An acceptor in a spherical valence band

The Luttinger parameters are γ₁ = 1 and γ₂ = γ₃ = 0.1. With spin-3/2 matrices J, in effective atomic units, H = 0.625p² − 0.1(p·J)² − 1/r. Enclose E, the lowest level with total angular momentum F = 5/2 and odd parity, in the 3D continuum.

Bounds are rounded outwards (lower ones down, upper ones up), and each ε up to which W ≥ 0 is proved is rounded down. Gaps and percentages come from the printed numbers.

The bands' inverse masses are 0.8 and 1.2. The kinetic energy is ½p·Gp for a 12×12 matrix G, whose symmetric choice has eigenvalues 0.6 (×4), 1.1 (×6) and 1.5 (×2). The momenta commute, so 0.2iε_abc J_c can be added to G_ab for free, which makes them 0.8 (×10) and 2 (×2).

The kinetic energy is at least 0.4p², and the sector's lowest Coulomb level has n = 2, so E ≥ −1/(2·0.8·2²) ≥ −0.1563. From above, the trial function r e^(−λr) with nℓ = 2p has ⟨H⟩ = 0.52λ² − 0.5λ, and λ = 0.48 gives E ≤ −0.1201.

To prove E ≥ ε, show that H − ε has no negative eigenvalue. For a share t of the kinetic energy, write H − ε = [t(p² + λ²)/2 − 1/r] + W. The bracket is diagonal in the Sturmians, which are Coulomb functions with the common exponent λ and ⟨1/r⟩ = 1. Its entries are tλn − 1, with n = radial nodes + ℓ + 1, so only the first few are negative. W is a sum of squares ‖Xψ‖². Projecting each Xψ on a few Sturmians can only lower it, and leaves a finite matrix (Bazley–Fox).

Take t = 0.79, λ = 0.57 and ε = −0.1284, so that W = ½p·(G − 0.79)p + 0.0000645. Drop the last term, which is positive. Let c₁ to c₈ be ψ's coefficients on (nℓ) = 2p, 3p, 4p, 4f, 5p, 5f, 6p, 6f. The bracket is nonnegative on all others, and on these it gives
  −0.0994c₁² + 0.3509c₂² + 0.8012c₃² + 0.8012c₄² + 1.2515c₅² + 1.2515c₆² + 1.7018c₇² + 1.7018c₈².
Projected on n ≤ 5, the term in p·(G − t)p adds
  0.1400(c₁ + 0.4552c₂ − 0.1134c₃ + 1.101c₄ − 0.2005c₅ + 0.4867c₆ − 0.1061c₇ + 0.2065c₈)²
  + 0.1622(c₂ + 0.4455c₃ − 0.07621c₄ − 0.4405c₅ + 1.069c₆ − 0.2331c₇ + 0.4536c₈)²
  + 0.1506(c₃ − (8√14/175)c₄ + 0.01497c₅ − 0.003840c₆ − 0.5232c₇ + 1.018c₈)²
  + 0.01804(c₄ + 0.2387c₆ − 0.05415c₈)²
  + 0.005278(c₅ − 0.2566c₆ + (2√7/7)c₇ − (36√7/175)c₈)²
  + 0.01420(c₆ + (√2/3)c₈)²
  + 0.001425(c₇)²
  + 0.01066(c₈)².
The sum has the diagonal 0.0406, 0.542, 0.986, 0.994, 1.29, 1.49, 1.76, 1.91. Eliminating c₈ down to c₁ gives the pivots 1.91, 1.75, 1.48, 1.29, 0.991, 0.959, 0.502, 0.0094. With no negative pivots, E ≥ −0.1284.

Now every square is projected on n ≤ N + 1. The upper bound is Rayleigh–Ritz's on n ≤ N, with its own λ, and both are checked in interval arithmetic.
N | functions | λ | t | lower | upper | gap/binding | seconds, given λ
2 | 1 | 0.6 | 0.71 | −0.1292 | −0.1200 | 0.073 | 0.1
3 | 2 | 0.55 | 0.79 | −0.1269 | −0.1201 | 0.054 | 0.08
4 | 4 | 0.8 | 0.39 | −0.12598 | −0.12555 | 0.0034 | 0.09
6 | 8 | 0.8 | 0.39 | −0.125748 | −0.125656 | 7.3e-4 | 0.1
8 | 12 | 1 | 0.25 | −0.1256938 | −0.1256826 | 8.9e-5 | 0.09
11 | 18 | 1 | 0.25 | −0.1256867 | −0.12568366 | 2.4e-5 | 0.1
15 | 26 | 1.2 | 0.17 | −0.12568432 | −0.125683963 | 2.8e-6 | 0.1
21 | 38 | 1.5 | 0.11 | −0.125684014 | −0.125683984 | 2.4e-7 | 0.1
The binding energy obeys 0.125683984 ≤ −E ≤ 0.125684014, and relative gaps use its lower end. The earlier lower bounds fall short of the best upper one by 24% (heaviest mass) and 2.2% (the worked projection).

At N = 11 and λ = 1, a small t leaves more Sturmians with tλn < 1, and a large t makes W ≥ 0 fail sooner:
t | 1/(tλ) | W ≥ 0 is proved up to ε = | lower
0.03 | 33.3 | −0.0150 | none found
0.06 | 16.7 | −0.0300 | none found
0.1 | 10.0 | −0.0500 | −0.1256883
0.25 | 4.00 | −0.1250 | −0.1256867
0.5 | 2.00 | −0.2500 | −0.251

The best Ritz function's moments (uncertified), with the first trial's in brackets, are ⟨1/r⟩ ≈ 0.251 (0.240), ⟨r⟩ ≈ 5.00 (5.21) and ⟨p²⟩ ≈ 0.265 (0.230). The weights of ℓ = 1 and 3 are 0.9654 and 0.0346.

Other levels, bounded the same way:
sector | level | lower | upper | level − E ≥ | ≤
F = 3/2, even | 1 | −0.51873 | −0.51871 | −0.39305 | −0.39302
F = 3/2, odd | 1 | −0.15121 | −0.15119 | −0.02553 | −0.02550
F = 5/2, even | 1 | −0.06645 | −0.06644 | 0.05923 | 0.05925

Varying a factor on γ₂ and γ₃:
factor | binding at least | at most
0.3 | 0.12400 | 0.12401
0.6 | 0.12401 | 0.12402
0.9 | 0.12507 | 0.12509
1 | 0.12568 | 0.12569